Raising a lower bound with dressed operators: 4 electrons in 5 orbitals of CrH₃⁺ with its Cr–H4 bond stretched to 2.25 Å

CrH₃⁺, trigonal planar at the metal, with its Cr–H4 bond stretched from 1.65 to 2.25 Å. It lies in the yz plane. Bond lengths in Å: Cr–H3 1.65. We keep 4 electrons in 5 localized ROHF/def2-SVP orbitals of the triplet, and freeze the other 22. Filled in the mean field: 1 = σ(Cr–H3). Half filled: 2 = d(Cr), 3 = dxy(Cr). Empty: 4 = dxz(Cr), 5 = σ*(Cr–H3).

Let a_p and b_p remove an up and a down electron from orbital p, and E_pq = a_p†a_q + b_p†b_q. Then H = Σ h_pq E_pq + ½ Σ (pq|rs) (E_pq E_rs − δ_qr E_ps) is defined by these rounded integrals, with h_pq = h_qp and (pq|rs) = (qp|rs) = (rs|pq). Any others are set to zero. That can drop small repulsion integrals, apart from their mean field, which we add to h. With that and the rounding, this H is only a model of the active space. Energies are in millihartree.
h11 = −2180, h22 = −2553, h33 = −2596, h44 = −2489, h55 = −1893, h12 = −75, h15 = −273, h25 = −70, h34 = 18
(11|11) = 535, (11|22) = 446, (11|33) = 467, (11|44) = 438, (11|55) = 476, (22|22) = 804, (22|33) = 762, (22|44) = 736, (22|55) = 492, (33|33) = 839, (33|44) = 724, (33|55) = 511, (44|44) = 738, (44|55) = 479, (55|55) = 481
(12|12) = 12, (13|13) = 12, (14|14) = 10, (15|15) = 159, (23|23) = 30, (24|24) = 17, (25|25) = 17, (34|34) = 30, (35|35) = 14, (45|45) = 14
(11|12) = 13, (11|15) = −48, (11|25) = 21, (11|34) = −10, (22|12) = 30, (22|15) = 164, (22|25) = 33, (33|12) = 32, (33|15) = 170, (33|25) = 37, (44|12) = 25, (44|15) = 153, (44|25) = 27, (55|12) = 15, (55|15) = 6, (55|25) = 22, (55|34) = −8
(12|15) = 12, (12|25) = 13, (12|34) = −6, (13|14) = −2, (13|23) = −3, (13|35) = 11, (14|23) = 6, (14|45) = 11, (15|25) = 6, (23|35) = −3, (23|45) = 7, (24|35) = 2, (24|45) = 2, (25|34) = −7

E₀ is the lowest energy of this finite-basis H for 4 electrons with total spin 1. ⟨H⟩ is linear in the moments γ_pq = ⟨E_pq⟩ and Γ(pq|rs) = ⟨E_pq E_rs⟩ − δ_qr γ_ps, the spin-free one- and two-electron reduced density matrices (RDMs). As H is real, we can take the state to be real, with γ_pq = γ_qp and Γ(pq|rs) = Γ(rs|pq) = Γ(qp|sr). Minimizing ⟨H⟩ over all values of the moments that meet a chosen set of necessary conditions is a semidefinite program, and gives a lower bound (the variational 2-RDM method, or bootstrap).

Our operators are the excitations E_pq, the triplet excitations M_pq = √6 b_p†a_q, the singlet pairs S_pq = b_q a_p + b_p a_q, the triplet pairs T_pq = √6 a_q a_p, the hole pairs S† and T†, and c_p = √2 a_p and c†. The square roots only clear fractions. Averaging a state over all directions of its spin leaves γ and Γ unchanged, so we always do so, for trial states too. Then γ and Γ determine the averages of our operators' products, through ⟨a_p†a_q⟩ = γ_pq/2, ⟨a_p†b_r†b_s a_q⟩ = [2Γ(pq|rs) + Γ(ps|rq)]/6 and ⟨a_p†a_r†a_s a_q⟩ = [Γ(pq|rs) − Γ(ps|rq)]/6, and the same with a and b exchanged.

The N-representability conditions that we impose are:
- Sum rules, two for the number of electrons and one for the total spin: Σ γ_pp = 4, Σ_r Γ(pq|rr) = 3γ_pq and Σ Γ(pq|qp) = −4.
- The square O†O has ⟨O†O⟩ ≥ 0 for every real combination O of the operators in a chosen basis, so that their moment matrix ⟨A†B⟩ is positive semidefinite. It has a block for each type of operator, and the constant 1 counts as type E. Complete blocks give the P (S, T), Q (S†, T†) and G (E, M) conditions.

For a cubic operator O, the three-body terms cancel in the anticommutator {O†, O} = O†O + OO†, which we take as its square. So ⟨{O†, O}⟩ ≥ 0 is one more condition on the same moments (Erdahl). Cubic operators in the basis get blocks of their own, with entries ⟨{A†, B}⟩. The blocks Ec and Ma hold the products E_pq c_r (spin 1/2) and M_pq a_r (spin 3/2), and if complete they give the T2 condition. Sc and Ta hold S_pq c_r (spin 1/2) and T_pq a_r (spin 3/2), and give T1. Not all are independent, as S_pq c_r + S_qr c_p + S_rp c_q = 0.

This H is small enough to diagonalize, so we do that first. To make a trial state, we take the main kets of the exact lowest state, and optimize and round their amplitudes. This trial state, which we don't normalize, gives an upper bound. In its kets, pq creates the singlet pair a_p†b_q† + a_q†b_p†, pp creates a_p†b_p†, and a lone p creates a_p†.
ψ = 100|11 2 3⟩ − 22|55 2 3⟩ + 7|12 3 5⟩ − 6|35 1 2⟩ − 2|11 4 5⟩ + 2|15 2 3⟩ − 2|22 1 3⟩ − 2|22 1 4⟩ − 2|22 3 5⟩ + |11 3 5⟩ − |44 2 3⟩
Its energy is U ≈ −6479.429, and its correlation energy, counted from its first ket, is 39. The orbitals hold 1.89, 1.00, 1.00, 0.00 and 0.11 electrons. By the gap we mean U minus the lower bound, and by a gain or loss a rise or fall of the lower bound. We also use E₀ to judge our progress and decide when to stop.

We start with every linear and quadratic operator in the basis. The bound is then −6486.25.

The solver's cost grows with the size of the moment matrix, so here we add dressed operators: fixed combinations of up to 5 terms, each of which takes only one row. To find candidates, we take the matrix that each cubic block would have if it were complete, as 1 − θ times its value at the minimizer plus θ times its value in ψ. We search it for small submatrices with a negative eigenvalue, and round the lowest eigenvectors of the most promising. There are three ways to use each: imposing only its own square, adding it to the basis as one operator, so that it can mix with the others in its block, and adding each of its terms separately. Each way includes the one before. At each step we try each candidate as one operator, and keep the one that gains most. Afterwards we compare the three ways for the winner and a random sample of the others. Choices are made before rounding, and ties or very near ties are broken arbitrarily. Gains, losses and computed bounds follow from the rounded gaps, so a very small gain or loss shows as zero. Moments, matrix entries, weights and other diagnostics are each rounded from unrounded values, so they can disagree in the last digits, or show as zero when small. Numbers are computed in floating point unless they are called proved. Proved bounds are rounded outwards, and the windows between them come from the printed numbers, as do percentages. By the minimizer we mean the optimal moments, taken near their analytic centre if they aren't unique.

The dual solution is a certificate: it writes ⟨H⟩ as the bound plus nonnegative terms, such as weighted squares. A term's slack is its value in ψ, so the slacks add up to the gap and show where the bound, or ψ, falls short. In a tight certificate, an operator's square can therefore have a large weight only if the operator nearly annihilates ψ. A certificate's split into squares isn't unique, so squares that we quote in different places can come from different splits. If a square averages to −v at the minimizer, forcing it up to zero should raise the bound by about kv²/2, where k is its stiffness. A new operator often gains more than that, since it allows other squares too. One extra solve gives the stiffness of every square: 1/k = gᵀ(∇²Φ)⁻¹g, where g is the gradient of that average with respect to the independent moments, and Φ = −μ Σ log det is the interior-point solver's barrier, summed over the blocks and scalar inequalities, at the central path's point with μ = gap/200.

Step 1. The gap is 6.82. We try 11 candidates, and show 6.
Terms with most slack, taking at most one from each block: the square of E34 + 0.56 E44 − 0.54 E25 − 1.36 + … with weight 18 has 2.0; the square of T15 + 0.07 T25 − 0.03 T34 + … with weight 31 has 1.0.
The minimizer has γ44 = 0.19 (0.00 in ψ). For A = T14a5, B = T12a3 and C = T12a4,
⟨{A†, A}⟩ = 6 − 3γ11 − 3γ44 − 3γ55 + Γ(11|44) + Γ(11|55) − Γ(14|41) − Γ(15|51) + Γ(44|55) − Γ(45|54) = 0.079
⟨{A†, B}⟩ = Γ(24|35) − Γ(25|34) = −0.425, ⟨{B†, B}⟩ = 6 − 3γ11 − 3γ22 − 3γ33 + Γ(11|22) + Γ(11|33) − Γ(12|21) − Γ(13|31) + Γ(22|33) − Γ(23|32) = 1.86
⟨{A†, C}⟩ = 3γ25 − Γ(11|25) + Γ(12|51) + Γ(24|45) − Γ(25|44) = −0.050, ⟨{B†, C}⟩ = −3γ34 + Γ(11|34) − Γ(13|41) + Γ(22|34) − Γ(23|42) = 0.08, ⟨{C†, C}⟩ = 6 − 3γ11 − 3γ22 − 3γ44 + Γ(11|22) + Γ(11|44) − Γ(12|21) − Γ(14|41) + Γ(22|44) − Γ(24|42) = 0.15
So O = A + 0.2B + 0.2C has ⟨{O†, O}⟩ = −0.024, against 0.11 in ψ.
θ | O | ⟨{O†, O}⟩ | in ψ | k | kv²/2 | gain from its square | as one operator | as separate terms
0 | E45c1 − 0.3 E32c5 + 0.1 E35c2 | −0.15 | 0.024 | 96 | 1.1 | 0.74 | 0.74 | 0.75
0.7 | E45c1 − 0.4 E32c5 | −0.15 | 0.018 | 95 | 1.1 | 0.69 | 0.69 | 0.69
0 | S13c5 + 0.1 S11c3 | −0.085 | 0.014 | 87 | 0.31 | 0.19 | 0.19 | 0.20
0.7 | S13c5 + 0.1 S11c3 − 0.07 S55c3 | −0.11 | 0.009 | 94 | 0.57 | 0.26 | 0.26 | 0.26
0 | S11c5 + 0.4 S55c1 | −0.057 | 0.0035 | 430 | 0.70 | 0.85 | 0.85 | 1.12
0 | T14a5 + 0.2 T12a3 + 0.2 T12a4 | −0.024 | 0.11 | 58 | 0.02 | 0.02 | 0.02 | 0.02
We keep S11c5 + 0.4 S55c1. Since S55c1 takes an electron from the nearly empty σ*(Cr–H3), and its adjoint puts an electron into the nearly full σ(Cr–H3), both nearly annihilate ψ, and its square averages to only 0.0037 there.

Step 2. The gap is 5.97. We try 12 candidates, and show 6.
Slack in each block or other part of the certificate, leaving out any that rounds to zero: E 3.7, M 1.2, S 0.9, S† 0.1, Sc 0.1.
The minimizer has Γ(12|21) = −0.81 (−0.93 in ψ; coefficient 12 in ⟨H⟩, counting every term with this moment) and γ11 = 1.859 (1.891 in ψ). For A = M11a2 and B = M42a4,
⟨{A†, A}⟩ = 3γ11 − 3Γ(11|11) − Γ(11|22) − 2Γ(12|21) = −0.11
⟨{A†, B}⟩ = Γ(11|44) + 2Γ(14|41) = 0.07, ⟨{B†, B}⟩ = 3γ44 − Γ(22|44) − 2Γ(24|42) − 3Γ(44|44) = 0.54
So O = A − 0.1B has ⟨{O†, O}⟩ = −0.12, against 0.023 in ψ.
θ | O | ⟨{O†, O}⟩ | in ψ | k | kv²/2 | gain from its square | as one operator | as separate terms
0 | E45c1 − 0.4 E32c5 − 0.3 E41c5 + 0.1 E35c2 | −0.16 | 0.035 | 39 | 0.50 | 0.33 | 0.33 | 0.48
0 | E35c1 + 0.2 E42c1 − 0.1 E35c5 | −0.090 | 0.068 | 140 | 0.57 | 0.47 | 0.47 | 0.51
0 | M11a2 − 0.1 M42a4 | −0.12 | 0.023 | 61 | 0.44 | 0.30 | 0.30 | 0.31
0.7 | M11a2 + 0.2 M52a5 − 0.1 M42a4 | −0.12 | 0.020 | 62 | 0.45 | 0.32 | 0.32 | 0.35
0.7 | S13c5 + 0.06 S11c3 − 0.06 S55c3 | −0.081 | 0.0015 | 80 | 0.26 | 0.15 | 0.15 | 0.16
0 | T14a5 + 0.3 T12a4 + 0.2 T12a3 | −0.046 | 0.12 | 64 | 0.07 | 0.08 | 0.08 | 0.08
We keep E35c1 + 0.2 E42c1 − 0.1 E35c5. Since E35c1 takes an electron from the nearly empty σ*(Cr–H3), and its adjoint puts an electron into the nearly full σ(Cr–H3), both nearly annihilate ψ, and its square averages to only 0.020 there.

Step 3. The gap is 5.50. We try 11 candidates, and show 5.
The minimizer has Γ(12|21) = −0.82 (−0.93 in ψ; coefficient 12 in ⟨H⟩) and γ11 = 1.85 (1.89 in ψ). For A = M11a2 and B = M42a4,
⟨{A†, A}⟩ = 3γ11 − 3Γ(11|11) − Γ(11|22) − 2Γ(12|21) = −0.05
⟨{A†, B}⟩ = Γ(11|44) + 2Γ(14|41) = 0.11, ⟨{B†, B}⟩ = 3γ44 − Γ(22|44) − 2Γ(24|42) − 3Γ(44|44) = 0.60
So O = A − 0.2B has ⟨{O†, O}⟩ = −0.070, against 0.023 in ψ.
θ | O | ⟨{O†, O}⟩ | in ψ | k | kv²/2 | gain from its square | as one operator | as separate terms
0 | E45c1 + 0.1 E35c2 | −0.075 | 0.024 | 110 | 0.31 | 0.28 | 0.29 | 0.31
0 | E45c1 − 0.2 E32c5 − 0.2 E45c5 + 0.1 E35c2 | −0.11 | 0.032 | 130 | 0.79 | 0.50 | 0.52 | 0.57
0.7 | E45c1 − 0.3 E32c5 − 0.1 E54c1 | −0.094 | 0.018 | 120 | 0.53 | 0.43 | 0.43 | 0.46
0 | M11a2 − 0.2 M42a4 | −0.070 | 0.023 | 65 | 0.16 | 0.21 | 0.21 | 0.21
0 | S45c1 − 0.6 S15c4 | −0.16 | 0.026 | 44 | 0.56 | 0.29 | 0.29 | 0.34
We keep E45c1 − 0.2 E32c5 − 0.2 E45c5 + 0.1 E35c2.

Step 4. The gap is 4.98. We try 12 candidates, and show 4.
Terms with most slack: the square of E34 − 0.74 E15 − 0.65 E25 − 1.47 + … with weight 17 has 1.2; the square of M15 + 0.3 M11 − 0.21 M51 − 0.16 M55 + … with weight 69 has 1.1; the square of E35c1 + 0.2 E42c1 − 0.1 E35c5 + … with weight 7.8 has 0.5.
The minimizer has γ22 = 0.95 (1.00 in ψ) and Γ(25|34) = 0.13 (0.02 in ψ; coefficient −14 in ⟨H⟩). For A = E25c1, B = E44c1, C = E25c5 and D = E43c1,
⟨{A†, A}⟩ = 2γ22 − Γ(11|22) + Γ(11|55) + 2Γ(25|52) = −0.020
⟨{A†, B}⟩ = 2Γ(25|44) = 0.07, ⟨{B†, B}⟩ = 2γ44 + 2Γ(44|44) = 0.27
⟨{A†, C}⟩ = −Γ(12|25) − Γ(15|22) + Γ(15|55) = 0.14, ⟨{B†, C}⟩ = 0, ⟨{C†, C}⟩ = γ22 − Γ(22|55) + Γ(55|55) = 0.97
⟨{A†, D}⟩ = 2Γ(25|34) = 0.27, ⟨{B†, D}⟩ = Γ(11|34) + 2Γ(34|44) = 0.08, ⟨{C†, D}⟩ = 0, ⟨{D†, D}⟩ = 2γ44 + Γ(11|33) − Γ(11|44) + 2Γ(34|43) = 1.73
So O = A − 0.2B − 0.1C − 0.1D has ⟨{O†, O}⟩ = −0.089, against 0.022 in ψ.
θ | O | ⟨{O†, O}⟩ | in ψ | k | kv²/2 | gain from its square | as one operator | as separate terms
0 | E25c1 − 0.2 E44c1 − 0.1 E25c5 − 0.1 E43c1 | −0.089 | 0.022 | 170 | 0.67 | 0.34 | 0.34 | 0.38
0.7 | E25c1 − 0.2 E44c1 + 0.1 E21c1 − 0.1 E25c5 − 0.1 E43c1 | −0.10 | 0.015 | 200 | 1.0 | 0.45 | 0.45 | 0.46
0 | M21a5 − 0.2 M41a4 | −0.023 | 0.019 | 76 | 0.02 | 0.02 | 0.02 | 0.02
0 | S13c5 + 0.1 S11c3 − 0.1 S55c3 | −0.050 | 0.018 | 67 | 0.08 | 0.06 | 0.06 | 0.08
We keep E25c1 − 0.2 E44c1 + 0.1 E21c1 − 0.1 E25c5 − 0.1 E43c1. To see why E25c1 and E21c1 go together, note that E25c1|12 3 5⟩ = −E21c1|11 2 3⟩ and E25c1|35 1 2⟩ = E21c1|11 2 3⟩. In ψ, |12 3 5⟩, |35 1 2⟩ and |11 2 3⟩ have amplitudes 7, −6 and 100, so they cancel in E25c1 + 0.13 E21c1. Its square averages to 0.010 in ψ, against 0.026 for E25c1 alone.

Step 5. The gap is 4.53. We try 10 candidates, and show 4.
The minimizer has Γ(44|55) = 0.130 (0.00 in ψ), γ11 = 1.86, γ44 = 0.12, γ55 = 0.123, Γ(11|55) = 0.01, Γ(15|15) = −0.43, Γ(44|44) = 0.01 and Γ(55|55) = 0.102. For O = E55c1 − 0.7 E44c1 − 0.4 E15c5,
⟨{O†, O}⟩ = [2γ55 + 2Γ(55|55)] + 0.49[2γ44 + 2Γ(44|44)] + 0.16[γ11 − Γ(11|55) + Γ(55|55)] − 2.8Γ(44|55) + 1.6Γ(15|15) = 0.450 + 0.127 + 0.312 − 0.364 − 0.688 = −0.163, against 0.053 in ψ.
θ | O | ⟨{O†, O}⟩ | in ψ | k | kv²/2 | gain from its square | as one operator | as separate terms
0 | E55c1 − 0.7 E44c1 − 0.4 E15c5 | −0.16 | 0.053 | 10 | 0.13 | 0.06 | 0.09 | 0.13
0.7 | E55c1 − 0.8 E44c1 − 0.4 E15c5 − 0.1 E11c1 | −0.19 | 0.036 | 6.0 | 0.11 | 0.05 | 0.07 | 0.13
0.7 | M21a5 + 0.1 M11a5 − 0.1 M41a4 + 0.1 M51a5 | −0.079 | 0.017 | 50 | 0.16 | 0.13 | 0.13 | 0.16
0 | S13c5 − 0.6 S35c1 + 0.1 S11c3 − 0.1 S55c3 | −0.14 | 0.005 | 23 | 0.23 | 0.17 | 0.17 | 0.18
We keep S13c5 − 0.6 S35c1 + 0.1 S11c3 − 0.1 S55c3. Note that S13c5|12 3 5⟩ = −0.5 S11c3|11 2 3⟩ and S13c5|35 1 2⟩ = 0.5 S11c3|11 2 3⟩. In ψ, |12 3 5⟩, |35 1 2⟩ and |11 2 3⟩ have amplitudes 7, −6 and 100, so they cancel in S13c5 + 0.065 S11c3. Its square averages to 0.016 in ψ, against 0.044 for S13c5 alone.

Step 6. The gap is 4.36. We try 15 candidates, and show 6.
Slack by part: E 1.76, M 1.00, S 0.56, S† 0.18, Ec 0.75, Sc 0.11.
The minimizer has Γ(14|41) = −0.08 (0.00 in ψ; coefficient 10 in ⟨H⟩) and Γ(44|55) = 0.11 (0.00 in ψ). For A = E41c5 and B = E35c1,
⟨{A†, A}⟩ = 2γ44 + Γ(11|55) + 2Γ(14|41) − Γ(44|55) = −0.043
⟨{A†, B}⟩ = −γ34 − Γ(13|41) − Γ(35|54) = −0.04, ⟨{B†, B}⟩ = 2γ33 − Γ(11|33) + Γ(11|55) + 2Γ(35|53) = 0.06
So O = A + 0.3B has ⟨{O†, O}⟩ = −0.062, against 0.020 in ψ.
θ | O | ⟨{O†, O}⟩ | in ψ | k | kv²/2 | gain from its square | as one operator | as separate terms
0 | E55c1 − 0.7 E44c1 − 0.5 E15c5 − 0.4 E11c1 + 0.4 E33c1 | −0.22 | 0.077 | 5.0 | 0.12 | 0.11 | 0.21 | 0.28
0 | E41c5 − 0.5 E45c1 | −0.070 | 0.037 | 5.8 | 0.01 | 0.01 | 0.09 | 0.09
0 | E41c5 + 0.3 E35c1 | −0.062 | 0.020 | 15 | 0.03 | 0.02 | 0.11 | 0.14
0 | M21a5 + 0.3 M51a5 | −0.043 | 0.021 | 49 | 0.05 | 0.04 | 0.04 | 0.04
0 | S14c5 + 0.4 S35c1 | −0.059 | 0.022 | 17 | 0.03 | 0.03 | 0.05 | 0.05
0 | T13a5 + 0.3 T14a5 | −0.019 | 0.024 | 97 | 0.02 | 0.02 | 0.02 | 0.02
We keep E55c1 − 0.7 E44c1 − 0.5 E15c5 − 0.4 E11c1 + 0.4 E33c1. Note that E11c1|11 2 3⟩ = E33c1|11 2 3⟩. So this ket of ψ is annihilated by E11c1 − E33c1. Its square averages to 0.11 in ψ, against 1.9 for E11c1 alone.

Step 7. The gap is 4.15. We try 13 candidates, and show 6.
The minimizer has Γ(14|41) = −0.07 (0.00 in ψ; coefficient 10 in ⟨H⟩) and γ34 = 0.033 (0.000 in ψ; coefficient 36 in ⟨H⟩). For A = E41c5, B = E45c1 and C = E31c5,
⟨{A†, A}⟩ = 2γ44 + Γ(11|55) + 2Γ(14|41) − Γ(44|55) = 0.02
⟨{A†, B}⟩ = −γ44 − Γ(14|41) + Γ(15|51) − Γ(45|54) = −0.001, ⟨{B†, B}⟩ = 2γ44 − Γ(11|44) + Γ(11|55) + 2Γ(45|54) = 0.00
⟨{A†, C}⟩ = 2γ34 + 2Γ(13|41) − Γ(34|55) = 0.09, ⟨{B†, C}⟩ = −γ34 − Γ(13|41) − Γ(35|54) = −0.06, ⟨{C†, C}⟩ = 2γ33 + Γ(11|55) + 2Γ(13|31) − Γ(33|55) = 0.11
So O = A − 0.9B − 0.8C has ⟨{O†, O}⟩ = −0.14, against 0.087 in ψ.
θ | O | ⟨{O†, O}⟩ | in ψ | k | kv²/2 | gain from its square | as one operator | as separate terms
0 | E41c5 − E45c1 − 0.8 E31c5 − 0.5 E23c1 + 0.1 E14c5 | −0.24 | 0.12 | 1.6 | 0.05 | 0.03 | 0.11 | 0.16
0 | E41c5 − 0.9 E45c1 − 0.8 E31c5 | −0.14 | 0.087 | 2.2 | 0.02 | 0.01 | 0.07 | 0.11
0 | M11a3 + 0.8 M11a4 + 0.2 M43a4 + 0.1 M21a3 | −0.11 | 0.069 | 4.2 | 0.03 | 0.02 | 0.02 | 0.03
0 | M21a5 + M51a5 + 0.7 M11a5 − 0.1 M31a3 − 0.1 M33a5 | −0.11 | 0.060 | 20 | 0.12 | 0.12 | 0.12 | 0.15
0.7 | S13c5 − 0.7 S14c5 + 0.07 S11c3 − 0.07 S55c3 | −0.094 | 0.013 | 10 | 0.04 | 0.03 | 0.04 | 0.07
0 | S11c5 + S55c1 − 0.3 S44c1 | −0.040 | 0.033 | 98 | 0.08 | 0.07 | 0.25 | 0.26
We keep S11c5 + S55c1 − 0.3 S44c1.

Step 8. The gap is 3.90. We try 14 candidates, and show 5.
The minimizer has Γ(25|34) = 0.14 (0.02 in ψ; coefficient −14 in ⟨H⟩) and Γ(22|55) = 0.131 (0.108 in ψ). For A = E52c2 and B = E34c2,
⟨{A†, A}⟩ = γ55 + Γ(22|22) − Γ(22|55) = −0.009
⟨{A†, B}⟩ = Γ(25|34) = 0.14, ⟨{B†, B}⟩ = 2γ33 − Γ(22|33) + Γ(22|44) + 2Γ(34|43) = 0.90
So O = A − 0.1B has ⟨{O†, O}⟩ = −0.028, against 0.0086 in ψ.
θ | O | ⟨{O†, O}⟩ | in ψ | k | kv²/2 | gain from its square | as one operator | as separate terms
0 | E52c2 − 0.1 E34c2 | −0.028 | 0.0086 | 110 | 0.04 | 0.04 | 0.08 | 0.11
0 | M21a5 + M51a5 + 0.4 M11a5 − 0.2 M41a4 − 0.1 M33a5 | −0.11 | 0.056 | 20 | 0.12 | 0.11 | 0.11 | 0.12
0.7 | M21a5 + M51a5 + 0.25 M11a5 − 0.07 M33a5 − 0.06 M22a5 | −0.10 | 0.041 | 24 | 0.12 | 0.11 | 0.11 | 0.17
0 | S13c5 − 0.9 S14c5 − 0.9 S35c1 + 0.1 S11c3 − 0.1 S55c3 | −0.15 | 0.021 | 2.5 | 0.03 | 0.03 | 0.04 | 0.04
0 | T13a5 + 0.5 T14a5 + 0.1 T23a5 | −0.027 | 0.042 | 43 | 0.02 | 0.02 | 0.02 | 0.03
We keep M21a5 + M51a5 + 0.4 M11a5 − 0.2 M41a4 − 0.1 M33a5.

Step 9. The gap is 3.79. We try 14 candidates, and show 6.
The minimizer has γ22 = 0.95 (1.00 in ψ). For A = E21c5, B = E43c5, C = E21c1 and D = E34c5,
⟨{A†, A}⟩ = 2γ22 + Γ(11|55) + 2Γ(12|21) − Γ(22|55) = 0.008
⟨{A†, B}⟩ = 2Γ(12|43) = −0.055, ⟨{B†, B}⟩ = 2γ44 + Γ(33|55) + 2Γ(34|43) − Γ(44|55) = 0.10
⟨{A†, C}⟩ = Γ(11|15) − Γ(12|25) − Γ(15|22) = 0.20, ⟨{B†, C}⟩ = 0, ⟨{C†, C}⟩ = γ22 + Γ(11|11) − Γ(11|22) = 1.03
⟨{A†, D}⟩ = 2Γ(12|34) = 0.19, ⟨{B†, D}⟩ = 2Γ(34|34) = 0.00, ⟨{C†, D}⟩ = 0, ⟨{D†, D}⟩ = 2γ33 − Γ(33|55) + 2Γ(34|43) + Γ(44|55) = 1.80
So O = A + 0.3B − 0.2C − 0.1D has ⟨{O†, O}⟩ = −0.075, against 0.035 in ψ.
θ | O | ⟨{O†, O}⟩ | in ψ | k | kv²/2 | gain from its square | as one operator | as separate terms
0 | E21c5 + 0.3 E43c5 − 0.2 E21c1 − 0.1 E34c5 + 0.1 E43c1 | −0.082 | 0.052 | 31 | 0.10 | 0.06 | 0.09 | 0.13
0 | E21c5 − 0.2 E21c1 − 0.1 E34c5 | −0.051 | 0.029 | 40 | 0.05 | 0.04 | 0.08 | 0.11
0 | E21c5 + 0.3 E43c5 − 0.2 E21c1 − 0.1 E34c5 | −0.075 | 0.035 | 32 | 0.09 | 0.05 | 0.08 | 0.11
0 | S12c5 + 0.5 S33c5 + 0.1 S11c2 | −0.067 | 0.015 | 6.3 | 0.01 | 0.02 | 0.03 | 0.09
0.7 | S12c5 − 0.5 S15c2 + 0.4 S33c5 + 0.1 S11c2 − 0.1 S55c2 | −0.11 | 0.008 | 5.4 | 0.03 | 0.03 | 0.03 | 0.15
0.7 | S12c5 + 0.07 S11c2 − 0.06 S55c2 | −0.042 | 0.0003 | 35 | 0.03 | 0.03 | 0.06 | 0.06
We keep E21c5 + 0.3 E43c5 − 0.2 E21c1 − 0.1 E34c5 + 0.1 E43c1. Note that E21c5|12 3 5⟩ = 2 E21c1|11 2 3⟩ and E21c5|15 2 3⟩ = E21c1|11 2 3⟩. In ψ, |12 3 5⟩, |15 2 3⟩ and |11 2 3⟩ have amplitudes 7, 2 and 100, so they cancel in E21c5 − 0.16 E21c1. Its square averages to 0.018 in ψ, against 0.051 for E21c5 alone.

Step 10. The gap is 3.70. We try 14 candidates, and show 5.
The minimizer has Γ(11|33) = 1.81 (1.89 in ψ) and γ34 = 0.035 (0.000 in ψ; coefficient 36 in ⟨H⟩). For A = T13a5 and B = T14a5,
⟨{A†, A}⟩ = 6 − 3γ11 − 3γ33 − 3γ55 + Γ(11|33) + Γ(11|55) − Γ(13|31) − Γ(15|51) + Γ(33|55) − Γ(35|53) = 0.010
⟨{A†, B}⟩ = −3γ34 + Γ(11|34) − Γ(13|41) + Γ(34|55) − Γ(35|54) = −0.045, ⟨{B†, B}⟩ = 6 − 3γ11 − 3γ44 − 3γ55 + Γ(11|44) + Γ(11|55) − Γ(14|41) − Γ(15|51) + Γ(44|55) − Γ(45|54) = 0.094
So O = A + 0.4B has ⟨{O†, O}⟩ = −0.011, against 0.027 in ψ.
θ | O | ⟨{O†, O}⟩ | in ψ | k | kv²/2 | gain from its square | as one operator | as separate terms
0 | E35c1 + E41c5 − 0.6 E31c5 − 0.3 E35c5 + 0.2 E42c1 | −0.12 | 0.11 | 3.0 | 0.02 | 0.02 | 0.05 | 0.13
0 | M11a3 + 0.8 M11a4 + 0.1 M21a3 | −0.060 | 0.069 | 4.4 | 0.01 | 0.01 | 0.01 | 0.01
0 | M51a5 + 0.6 M21a5 + 0.3 M11a5 − 0.1 M22a5 − 0.1 M33a5 | −0.012 | 0.041 | 490 | 0.04 | 0.05 | 0.08 | 0.10
0.7 | S35c1 − 0.9 S13c5 + 0.8 S14c5 − 0.1 S11c3 + 0.1 S55c3 | −0.16 | 0.018 | 3.1 | 0.04 | 0.03 | 0.03 | 0.06
0 | T13a5 + 0.4 T14a5 | −0.011 | 0.027 | 54 | <0.01 | 0.01 | 0.01 | 0.01
We keep M51a5 + 0.6 M21a5 + 0.3 M11a5 − 0.1 M22a5 − 0.1 M33a5.

Step 11. The gap is 3.62. We try 14 candidates, and show 6.
Terms with most slack: the square of E34 − 0.63 E15 − 0.48 E25 − 0.83 + … with weight 19 has 1.0; the square of M15 − 0.21 M51 + 0.19 M11 − 0.17 M55 + … with weight 57 has 0.7.
The minimizer has γ34 = 0.04 (0.00 in ψ; coefficient 36 in ⟨H⟩) and Γ(14|41) = −0.06 (0.00 in ψ; coefficient 10 in ⟨H⟩). For A = E41c5, B = E31c5, C = E32c5 and D = E31c1,
⟨{A†, A}⟩ = 2γ44 + Γ(11|55) + 2Γ(14|41) − Γ(44|55) = 0.048
⟨{A†, B}⟩ = 2γ34 + 2Γ(13|41) − Γ(34|55) = 0.093, ⟨{B†, B}⟩ = 2γ33 + Γ(11|55) + 2Γ(13|31) − Γ(33|55) = 0.125
⟨{A†, C}⟩ = 2Γ(14|32) = −0.033, ⟨{B†, C}⟩ = Γ(12|55) + 2Γ(13|32) = 0.017, ⟨{C†, C}⟩ = 2γ33 + Γ(22|55) + 2Γ(23|32) − Γ(33|55) = 0.06
⟨{A†, D}⟩ = −Γ(13|45) − Γ(15|43) = 0.02, ⟨{B†, D}⟩ = Γ(11|15) − Γ(13|35) − Γ(15|33) = 0.24, ⟨{C†, D}⟩ = Γ(12|15) = −0.03, ⟨{D†, D}⟩ = γ33 + Γ(11|11) − Γ(11|33) = 0.98
So O = A − 0.9B + 0.5C + 0.2D has ⟨{O†, O}⟩ = −0.10, against 0.030 in ψ.
θ | O | ⟨{O†, O}⟩ | in ψ | k | kv²/2 | gain from its square | as one operator | as separate terms
0.7 | E31c5 − 0.9 E41c5 − 0.5 E32c5 + 0.13 E35c5 − 0.1 E31c1 | −0.10 | 0.016 | 8.3 | 0.04 | 0.03 | 0.07 | 0.21
0 | E41c5 − 0.9 E31c5 + 0.5 E32c5 + 0.2 E31c1 | −0.10 | 0.030 | 7.8 | 0.04 | 0.03 | 0.07 | 0.19
0 | S13c5 − S35c1 − 0.9 S14c5 + 0.1 S11c3 − 0.1 S55c3 | −0.20 | 0.022 | 2.1 | 0.04 | 0.02 | 0.03 | 0.06
0 | S13c5 − S14c5 − 0.9 S35c1 + 0.2 S11c3 | −0.16 | 0.071 | 1.9 | 0.02 | 0.01 | 0.03 | 0.06
0.7 | S13c5 − S35c1 − 0.8 S14c5 + 0.1 S11c3 − 0.1 S55c3 | −0.18 | 0.018 | 2.6 | 0.04 | 0.02 | 0.03 | 0.06
0.7 | S13c5 − 0.6 S14c5 + 0.07 S11c3 − 0.07 S55c3 | −0.067 | 0.010 | 11 | 0.02 | 0.01 | 0.02 | 0.06
We keep E41c5 − 0.9 E31c5 + 0.5 E32c5 + 0.2 E31c1. Note that E31c5|12 3 5⟩ = E31c1|11 2 3⟩ and E31c5|35 1 2⟩ = −E31c1|11 2 3⟩. In ψ, |12 3 5⟩, |35 1 2⟩ and |11 2 3⟩ have amplitudes 7, −6 and 100, so they cancel in E31c5 − 0.13 E31c1. Its square averages to 0.016 in ψ, against 0.044 for E31c5 alone.

Step 12. The gap is 3.55. We try 15 candidates, and show 6.
The minimizer has γ33 = 0.964 (0.999 in ψ) and Γ(24|35) = −0.13 (−0.02 in ψ; coefficient 4 in ⟨H⟩). For A = E35c1, B = E35c5 and C = E42c1,
⟨{A†, A}⟩ = 2γ33 − Γ(11|33) + Γ(11|55) + 2Γ(35|53) = 0.061
⟨{A†, B}⟩ = −Γ(13|35) − Γ(15|33) + Γ(15|55) = 0.187, ⟨{B†, B}⟩ = γ33 − Γ(33|55) + Γ(55|55) = 0.97
⟨{A†, C}⟩ = 2Γ(24|35) = −0.260, ⟨{B†, C}⟩ = 0, ⟨{C†, C}⟩ = 2γ44 + Γ(11|22) − Γ(11|44) + 2Γ(24|42) = 1.79
So O = A − 0.2B + 0.14C has ⟨{O†, O}⟩ = −0.013, against 0.040 in ψ.
θ | O | ⟨{O†, O}⟩ | in ψ | k | kv²/2 | gain from its square | as one operator | as separate terms
0 | E23c1 + 0.8 E45c1 − 0.6 E13c1 − 0.5 E22c3 − 0.1 E53c1 | −0.060 | 0.055 | 4.2 | 0.01 | 0.00 | 0.02 | 0.03
0.7 | E23c1 − 0.7 E22c3 − 0.7 E23c2 + 0.7 E33c3 | −0.057 | 0.0024 | 5.3 | 0.01 | 0.01 | 0.04 | 0.04
0 | E35c1 − 0.2 E35c5 + 0.14 E42c1 | −0.013 | 0.040 | 500 | 0.04 | 0.04 | 0.07 | 0.08
0 | E35c1 + 0.3 E32c5 + 0.1 E31c1 − 0.1 E35c5 + 0.1 E42c1 | −0.031 | 0.013 | 100 | 0.05 | 0.04 | 0.10 | 0.16
0 | E35c1 + 0.3 E32c5 − 0.2 E35c5 + 0.1 E42c1 | −0.024 | 0.025 | 100 | 0.03 | 0.03 | 0.09 | 0.12
0 | S23c1 + 0.6 S35c1 − 0.4 S22c3 | −0.039 | 0.0065 | 17 | 0.01 | 0.01 | 0.04 | 0.04
We keep E35c1 + 0.3 E32c5 + 0.1 E31c1 − 0.1 E35c5 + 0.1 E42c1.

Step 13. The gap is 3.45. We try 10 candidates, and show 4.
θ | O | ⟨{O†, O}⟩ | in ψ | k | kv²/2 | gain from its square | as one operator | as separate terms
0 | E55c1 − 0.6 E44c1 − 0.5 E22c1 + 0.5 E33c1 − 0.4 E15c5 | −0.060 | 0.055 | 12 | 0.02 | 0.01 | 0.04 | 0.09
0 | S13c5 − 0.9 S35c1 + 0.15 S11c3 − 0.11 S24c5 − 0.1 S55c3 | −0.029 | 0.026 | 53 | 0.02 | 0.03 | 0.03 | 0.03
0.7 | S35c1 + 0.4 S23c1 + 0.1 S33c4 + 0.05 S55c3 − 0.04 S11c3 | −0.011 | 0.0020 | 130 | 0.01 | 0.00 | 0.01 | 0.02
0 | S11c5 + 0.7 S55c1 + 0.4 S34c1 − 0.3 S33c1 − 0.2 S44c1 | −0.011 | 0.034 | 180 | 0.01 | 0.01 | 0.07 | 0.07
We keep S11c5 + 0.7 S55c1 + 0.4 S34c1 − 0.3 S33c1 − 0.2 S44c1.

Step 14. The gap is 3.38. We try 8 candidates, and show 5.
θ | O | ⟨{O†, O}⟩ | in ψ | k | kv²/2 | gain from its square | as one operator | as separate terms
0 | E55c1 − 0.6 E22c1 + 0.5 E33c1 − 0.5 E44c1 − 0.4 E15c5 | −0.080 | 0.032 | 11 | 0.04 | 0.02 | 0.04 | 0.08
0.7 | E55c1 − 0.9 E22c1 + 0.8 E33c1 − 0.7 E44c1 − 0.4 E15c5 | −0.11 | 0.035 | 4.2 | 0.03 | 0.01 | 0.03 | 0.08
0 | M21a5 + 0.5 M11a5 + 0.2 M51a5 − 0.07 M31a3 − 0.06 M41a3 | −0.0015 | 0.032 | 130 | <0.01 | 0.00 | 0.03 | 0.11
0.7 | S23c1 + 0.6 S35c1 + 0.3 S22c4 − 0.2 S22c3 + 0.04 S55c3 | −0.014 | 0.0019 | 40 | <0.01 | 0.00 | 0.01 | 0.02
0 | S11c5 + 0.4 S55c1 − 0.3 S12c5 + 0.2 S33c5 + 0.1 S14c3 | −0.014 | 0.0052 | 150 | 0.01 | 0.01 | 0.07 | 0.08
We keep S11c5 + 0.4 S55c1 − 0.3 S12c5 + 0.2 S33c5 + 0.1 S14c3.

Step 15. The gap is 3.31. We try 9 candidates, and show 5.
The minimizer has Γ(25|34) = 0.136 (0.02 in ψ; coefficient −14 in ⟨H⟩), Γ(22|55) = 0.116 (0.108 in ψ), γ33 = 0.96, γ55 = 0.122, Γ(22|22) = 0.000, Γ(22|33) = 0.93, Γ(22|44) = 0.04 and Γ(34|43) = −0.07. For O = E52c2 − 0.1 E34c2,
⟨{O†, O}⟩ = [γ55 + Γ(22|22) − Γ(22|55)] + 0.01[2γ33 − Γ(22|33) + Γ(22|44) + 2Γ(34|43)] − 0.2Γ(25|34) = 0.0060 + 0.0089 − 0.0272 = −0.0123, against 0.0086 in ψ.
θ | O | ⟨{O†, O}⟩ | in ψ | k | kv²/2 | gain from its square | as one operator | as separate terms
0 | E52c2 − 0.1 E34c2 | −0.012 | 0.0086 | 95 | 0.01 | 0.01 | 0.03 | 0.05
0 | E55c1 − 0.6 E22c1 + 0.6 E33c1 − 0.5 E44c1 − 0.4 E15c5 | −0.072 | 0.055 | 8.6 | 0.02 | 0.02 | 0.04 | 0.08
0 | E52c2 − 0.2 E22c1 + 0.2 E33c1 − 0.2 E34c2 | −0.022 | 0.032 | 82 | 0.02 | 0.02 | 0.06 | 0.07
0 | S13c5 − 0.7 S35c1 − 0.13 S55c3 + 0.1 S11c3 − 0.1 S24c5 | −0.022 | 0.020 | 81 | 0.02 | 0.03 | 0.03 | 0.03
0.7 | S23c1 − 0.7 S15c3 + 0.5 S35c1 + 0.3 S22c4 − 0.2 S22c3 | −0.016 | 0.0030 | 31 | <0.01 | 0.01 | 0.01 | 0.02
We keep E52c2 − 0.2 E22c1 + 0.2 E33c1 − 0.2 E34c2.

Step 16. The gap is 3.25. We try 13 candidates, and show 5.
The minimizer has Γ(11|33) = 1.78 (1.89 in ψ). For A = S33c1 and B = S34c2,
⟨{A†, A}⟩ = 8 − 4γ11 − 8γ33 + 4Γ(11|33) + 4Γ(33|33) = 0.006
⟨{A†, B}⟩ = 2Γ(12|34) = 0.152, ⟨{B†, B}⟩ = 4 − 2γ22 − 2γ33 − 2γ44 + Γ(22|33) + Γ(22|44) + 2Γ(33|44) + 2Γ(34|43) = 0.94
So O = A − 0.2B has ⟨{O†, O}⟩ = −0.017, against 0.026 in ψ.
θ | O | ⟨{O†, O}⟩ | in ψ | k | kv²/2 | gain from its square | as one operator | as separate terms
0 | E45c1 + 0.4 E23c1 + 0.4 E32c1 − 0.2 E32c5 + 0.1 E35c2 | −0.018 | 0.024 | 64 | 0.01 | 0.01 | 0.05 | 0.11
0 | S33c1 − 0.2 S34c2 | −0.017 | 0.026 | 18 | <0.01 | 0.00 | 0.01 | 0.01
0.7 | S33c1 + 0.2 S23c4 + 0.2 S33c5 + 0.1 S33c2 − 0.1 S34c2 | −0.032 | 0.0044 | 17 | 0.01 | 0.01 | 0.02 | 0.02
0.7 | S33c1 + 0.2 S33c5 − 0.1 S34c2 | −0.023 | 0.0043 | 19 | 0.01 | 0.01 | 0.02 | 0.02
0 | S33c1 + 0.2 S14c3 + 0.2 S33c5 − 0.2 S34c2 | −0.032 | 0.030 | 17 | 0.01 | 0.01 | 0.04 | 0.05
We keep E45c1 + 0.4 E23c1 + 0.4 E32c1 − 0.2 E32c5 + 0.1 E35c2.

With 16 dressed operators, the bound is −6482.63 and the gap is 3.20. We stop here to keep the program small. The operators' squares alone would leave a gap of 3.89, and their separate terms (45 operators) would leave 2.916.
For comparison, a greedy search with up to 16 plain operators, which also adds many operators at once and prunes them, picks these, with the gap after each: S11c5 and S55c1 → 5.70; E45c1 → 5.46; S44c1 → 5.20; S13c4 → 5.03; E21c5, E25c1 and E43c1 → 4.56; E31c5, E35c1, E35c5 and E42c1 → 4.17; E41c5 → 4.06; E35c2 → 3.97; E31c1 → 3.89; E32c1 → 3.81.

Completing every cubic block would leave a gap of 1.363.

The sum-of-squares certificate for the conditions that we chose, rounded to rational numbers and verified in exact arithmetic, proves E₀ ≥ −6482.63. These are some of its main squares:
weight | operator | slack
117 | S15 − 0.15 S55 − 0.06 S11 + 0.05 S34 + … | 0.06
98 | E15 − 0.56 E11 − 0.49 E55 + 1.12 + … | 0.20
57 | M15 − 0.21 M51 + 0.2 M11 − 0.18 M55 + … | 0.74
27 | S55 + 0.26 S44 + 0.24 S11 + 0.23 S33 + … | 0.04
21 | E34 − 0.44 E25 + 0.36 E22 + 0.34 E44 + … | 0.84
13 | S11† − 0.94 S15† + 0.21 S55† + 0.11 S22† + … | 0.03

With the trial state, we have proved −6482.63 ≤ E₀ ≤ −6479.42, a window of 3.21, or 8.2% of ψ's correlation energy. Our earlier diagonalization gave E₀ ≈ −6479.53, so the lower bound is off by 3.10 and the upper by 0.11.